Two-electron density-matrix bounds for triplet oxyallyl (C₃H₄O), (10e, 9o)

The model geometry, chosen for the triplet, is planar C2v, with these bond lengths in Å: C1–C2, C2–C3 1.44; C2–O 1.26; C1–H1, C3–H4 1.09; C1–H2, C3–H3 1.09. Angles: C3–C2–C1 121°, H1–C1–C2 118°, H2–C1–C2 122°. Dihedral: C3–C2–C1–H1 180°. H is the Coulomb Hamiltonian of 10 electrons in the 9 natural orbitals of a ³B₂ CASSCF/def2-SVP solution, with 10 inner orbitals (7 a₁, 3 b₂) kept full. This finite model is defined by its integrals in double precision, and its lower bounds say nothing about the continuum.

Orbitals (C2v labels; main atomic weights):
1 (b₂): O 2p
2 (a₁): σ(C–C); C1/C3 2p 40%, C2 2s 30%
3 (b₂): σ(C–C); C2 2p 44%, C1/C3 2p 37%
4 (b₁): π(C–C, C–O); C2 2p 45%, O 2p 35%
5 (b₁): nonbonding π; C1/C3 2p 50%, O 2p 47%
6 (a₂): nonbonding π; C1/C3 2p 99%
7 (b₁): π*(C–C, C–O); C2 2p 53%, C1/C3 2p 29%
8 (b₂): σ*(C–C); C2 2p 47%, C1/C3 2p 25%
9 (a₁): σ*(C–C); C2 2s 39%, C1/C3 2p 28%, C1/C3 2s 20%

The determinant Φ with occupations |222211000⟩ and unpaired spins up lies at −190.5468 hartree. E is H's lowest triplet eigenvalue, in millihartree (mEh) from there, and −E will be called the correlation energy. How closely does each positivity condition bound E, and what does it forbid?

Energy bounds are rounded outwards (lower ones down, upper ones up). The gaps and percentages that follow come from the printed numbers, and are rounded down where marked ≥.

⟨H⟩ is linear in the one- and two-electron density matrices (the moments), so its minimum under conditions that every state obeys is a lower bound, here certified in interval arithmetic. The minimizing moments are called the optimum. With annihilators a, occupations n = a†a and their total N, ⟨B†B⟩ ≥ 0 for any linear combination B of monomials aa (D), a†a† (Q) or a†a (G). For aaa (T1) or a†aa (T2), the three-electron terms cancel in ⟨B†B + BB†⟩ ≥ 0. With S_z = S = 1, the sum rules are ⟨X(N↑ − 6)⟩ = ⟨X(N↓ − 4)⟩ = ⟨XS₊⟩ = 0 for X = 1 or a†a. They fix 15 ↑↑, 24 ↑↓ and 6 ↓↓ electron pairs, and 3, 15 and 10 hole pairs. The 1,271 distinct moments fill blocks of these sizes.
operators | A₁ | A₂ | B₁ | B₂
D, Q, ΔS_z = 0 | 23 | 22 | 18 | 18
D, Q, ΔS_z = ±1 | 7 | 11 | 9 | 9
G, ΔS_z = 0 | 46 | 44 | 36 | 36
G, ΔS_z = ±1 | 23 | 22 | 18 | 18
T1, ΔS_z = ±1/2 | 79 | 83 | 81 | 81
T1, ΔS_z = ±3/2 | 21 | 25 | 19 | 19
T2, ΔS_z = ±1/2 | 255 | 258 | 270 | 270
T2, ΔS_z = ±3/2 | 79 | 83 | 81 | 81

H couples Φ by V = 145 mEh to a function with occupations |222111100⟩ that lies Δ = 616 above it, so those two alone reach about Δ/2 − √(V² + Δ²/4) = −32. Full CI (1,902 ³B₂ functions) gives a state Ψ with the leading weights |222211000⟩ 0.913, |222111100⟩ 0.046, |222011200⟩ 0.011, |211211011⟩ 0.0043, |212111101⟩ 0.0027, |222021100⟩ 0.0026 and occupations 1.996, 1.985, 1.980, 1.916, 1.003, 0.999, 0.083, 0.020, 0.019. Ψ proves E ≤ −98.914 and is numerically exact, so a lower bound's gap to that is its own slack. Among cheaper upper bounds, CISD (145 functions) gives −94.6, CISDT (625 functions) gives −97.56 and CISDTQ (1,332 functions) gives −98.882, with excitations counted by orbital occupations.

In the ladder, Pauli caps each spin orbital at one electron. An eigenvalue is the least value of a condition's mean square over B with coefficients of norm 1, and the last column has those below −10⁻⁵ of the next two conditions, at each optimum.
conditions | E ≥ | gap | gap over −E | seconds | eigenvalues
D | −6717 | 6618.086 | 6691% | 1.5 | Q −4.0, G −21
D+Pauli | −4613 | 4514.086 | 4564% | 1.4 | Q −1.0, G −6.0
DQ | −422 | 323.086 | 327% | 1.5 | G −0.81, T1 −0.29
DG | −120.4 | 21.486 | 22% | 1.9 | Q −0.027, T1 −0.024
DQG | −113.59 | 14.676 | 15% | 2.3 | T1 −0.0063, T2 −0.010
DQG+T1 | −104.85 | 5.936 | 6.0% | 5.3 | T2 −0.0036
DQG+T2 | −99.267 | 0.353 | 0.36% | 39 | T1 −0.00004
DQG+T1+T2 | −99.266 | 0.352 | 0.36% | 39 | –

D alone lets orbital 2 [σ(C–C)] hold 4.99 electrons, and Pauli closes 32% of the D gap.

The D+Pauli optimum violates Q, for example on orbital 2 [σ(C–C)]. For B = a†₂↑a†₂↓, B†B = (1−n₂↑)(1−n₂↓) = 1 − n₂↑ − n₂↓ + n₂↑n₂↓ has the mean 0.003 in Ψ, but −0.998 in that optimum. In all, Q closes 93% of the D+Pauli gap. Imposing this inequality alone gives E ≥ −4494, or 2.8% of the gain from Q.

The DQ optimum violates G, for example on orbitals 5, 6 [nonbonding π] and 7 [π*(C–C, C–O)]. Take B₁ = a†₇↑a₆↓ and B₂ = a†₅↑a₆↓.
rounded mean of | Ψ | DQ
B₁†B₁ = n₆↓(1−n₇↑) = n₆↓ − n₆↓n₇↑ | 0.002 | 0.071
B₂†B₂ = (1−n₅↑)n₆↓ = n₆↓ − n₅↑n₆↓ | 0.000 | 0.052
B₁†B₂ = −n₆↓a†₅↑a₇↑ | 0.000 | −0.150
In the last column the cross term's size exceeds the Cauchy–Schwarz limit √(0.071×0.052) = 0.061. For B = B₁ + B₂, ⟨B†B⟩ = 0.071 + 0.052 − 2×0.150 = −0.177, against 0.002 in Ψ. In all, G closes 95% of the DQ gap. Imposing this 2×2 block alone gives E ≥ −420, or 0.6% of the gain from G. All of G on these 3 orbitals gives E ≥ −418, or 1.3% of that gain.

The DG optimum violates Q, for example on orbital 1 [O 2p]. For B = a†₁↑a†₁↓, B†B = (1−n₁↑)(1−n₁↓) = 1 − n₁↑ − n₁↓ + n₁↑n₁↓ has the rounded mean 0.000 in Ψ, but −0.009 in that optimum. In all, Q closes 32% of the DG gap. Imposing this inequality alone gives E ≥ −119.8, or 8.8% of the gain from Q.

The DQG optimum violates T1, for example on orbitals 1 [O 2p], 3 [σ(C–C)] and 8 [σ*(C–C)]. For B = a₈↓a₃↓a₁↓ (braces are anticommutators), {B†, B} = n₁↓n₃↓n₈↓ + (1−n₁↓)(1−n₃↓)(1−n₈↓) = 1 − n₁↓ − n₃↓ − n₈↓ + n₁↓n₃↓ + n₁↓n₈↓ + n₃↓n₈↓ has the mean 0.002 in Ψ, but −0.004 in that optimum. In all, T1 closes 60% of the DQG gap. Imposing this inequality alone gives E ≥ −113.50, or 1.0% of the gain from T1. All of T1 on these 3 orbitals gives E ≥ −113.45, or 1.6% of that gain.

The DQG optimum violates T2, for example on orbitals 1 [O 2p], 2, 3 [σ(C–C)] and 8, 9 [σ*(C–C)]. Take B₁ = a†₂↓a₃↓a₁↓ and B₂ = a†₉↓a₈↓a₁↓.
rounded mean of | Ψ | DQG
{B₁†, B₁} = n₁↓(1−n₂↓)n₃↓ + (1−n₁↓)n₂↓(1−n₃↓) = n₂↓ − n₁↓n₂↓ + n₁↓n₃↓ − n₂↓n₃↓ | 0.0077 | 0.0049
{B₂†, B₂} = n₁↓n₈↓(1−n₉↓) + (1−n₁↓)(1−n₈↓)n₉↓ | 0.0077 | 0.0044
{B₁†, B₂} = [n₁↓ + (1−n₁↓)]a†₃↓a†₉↓a₈↓a₂↓ = a†₃↓a†₉↓a₈↓a₂↓ | 0.0054 | 0.0066
In the last column the cross term's size exceeds the Cauchy–Schwarz limit √(0.0049×0.0044) = 0.0046. For B = B₁ − B₂, ⟨B†B + BB†⟩ = 0.0049 + 0.0044 − 2×0.0066 = −0.0039, against 0.0046 in Ψ. In all, T2 closes 98% of the DQG gap. Imposing this 2×2 block alone gives E ≥ −113.57, or 0.1% of the gain from T2. All of T2 on these 5 orbitals gives E ≥ −111.68, or 13% of that gain.

The DQG+T1 optimum violates T2, for example on orbitals 1 [O 2p], 2, 3 [σ(C–C)], 4 [π(C–C, C–O)], 5 [nonbonding π], 7 [π*(C–C, C–O)] and 8, 9 [σ*(C–C)]. Take B₁ = a†₇↓a₃↑a₁↑, B₂ = a†₅↓a₃↑a₁↑, B₃ = a†₄↓a₈↑a₃↑ and B₄ = a†₄↓a₉↑a₂↑, with {B₁†, B₄} = {B₂†, B₄} = 0.
rounded mean of | Ψ | DQG+T1
{B₁†, B₁} = n₁↑n₃↑(1−n₇↓) + (1−n₁↑)(1−n₃↑)n₇↓ = n₇↓ + n₁↑n₃↑ − n₁↑n₇↓ − n₃↑n₇↓ | 0.96383 | 0.96145
{B₂†, B₂} = n₁↑n₃↑(1−n₅↓) + (1−n₁↑)(1−n₃↑)n₅↓ | 0.96641 | 0.95838
{B₃†, B₃} = n₃↑(1−n₄↓)n₈↑ + (1−n₃↑)n₄↓(1−n₈↑) | 0.00435 | 0.00277
{B₄†, B₄} = n₂↑(1−n₄↓)n₉↑ + (1−n₂↑)n₄↓(1−n₉↑) | 0.00228 | 0.00256
{B₁†, B₂} = −[n₁↑n₃↑ − (1−n₁↑)(1−n₃↑)]a†₅↓a₇↓ = (1 − n₁↑ − n₃↑)a†₅↓a₇↓ | −0.00700 | −0.00676
{B₁†, B₃} = −[n₃↑ + (1−n₃↑)]a†₁↑a†₄↓a₈↑a₇↓ = −a†₁↑a†₄↓a₈↑a₇↓ | 0.02192 | 0.02754
{B₂†, B₃} = −[n₃↑ + (1−n₃↑)]a†₁↑a†₄↓a₈↑a₅↓ = −a†₁↑a†₄↓a₈↑a₅↓ | 0.02815 | 0.03392
{B₃†, B₄} = [(1−n₄↓) + n₄↓]a†₃↑a†₈↑a₉↑a₂↑ = a†₃↑a†₈↑a₉↑a₂↑ | 0.00208 | 0.00186
For B = B₁ + B₂ − 24B₃ + 15B₄, the last column gives ⟨B†B + BB†⟩ = 0.96145 + 0.95838 + 576×0.00277 + 225×0.00256 − 2×0.00676 − 48×0.02754 − 48×0.03392 − 720×0.00186 = −0.21145, against 1.03388 in Ψ. In all, T2 closes 94% of the DQG+T1 gap. Imposing this 4×4 block alone gives E ≥ −104.83, or 0.4% of the gain from T2. All of T2 on these 8 orbitals gives E ≥ −102.86, or 36% of that gain.

The optima's moments, here and above, are uncertified. In this selection, n with no arrow counts both spins, and S is an orbital's spin.
rounded mean of | Ψ | DQG+T1+T2 | DQG+T1 | DQG | DQ
n₁ | 1.996 | 1.996 | 1.985 | 1.978 | 1.536
n₂ | 1.985 | 1.984 | 1.983 | 1.979 | 1.843
n₃ | 1.980 | 1.979 | 1.973 | 1.971 | 1.728
n₄ | 1.916 | 1.915 | 1.914 | 1.913 | 1.785
n₅ | 1.003 | 1.003 | 1.012 | 1.016 | 1.359
n₆ | 0.999 | 0.999 | 1.002 | 1.002 | 1.103
n₇ | 0.083 | 0.083 | 0.088 | 0.094 | 0.322
n₈ | 0.020 | 0.020 | 0.021 | 0.024 | 0.166
n₉ | 0.019 | 0.020 | 0.021 | 0.024 | 0.160
a†₇↑a†₇↓a₄↓a₄↑ | −0.101 | −0.100 | −0.100 | −0.105 | −0.185
a†₈↑a†₈↓a₃↓a₃↑ | −0.050 | −0.050 | −0.054 | −0.064 | −0.196
a†₉↑a†₉↓a₂↓a₂↑ | −0.046 | −0.047 | −0.052 | −0.062 | −0.196
S₅·S₆ | 0.246 | 0.246 | 0.244 | 0.243 | 0.073
S₅·S₇ | −0.017 | −0.017 | −0.017 | −0.018 | 0.032

So −99.266 ≤ E ≤ −98.914. CISD provably holds at least 94.6/113.59 ≥ 83.2% of the correlation energy by DQG, and 94.6/99.266 ≥ 95.2% by DQG+T1+T2.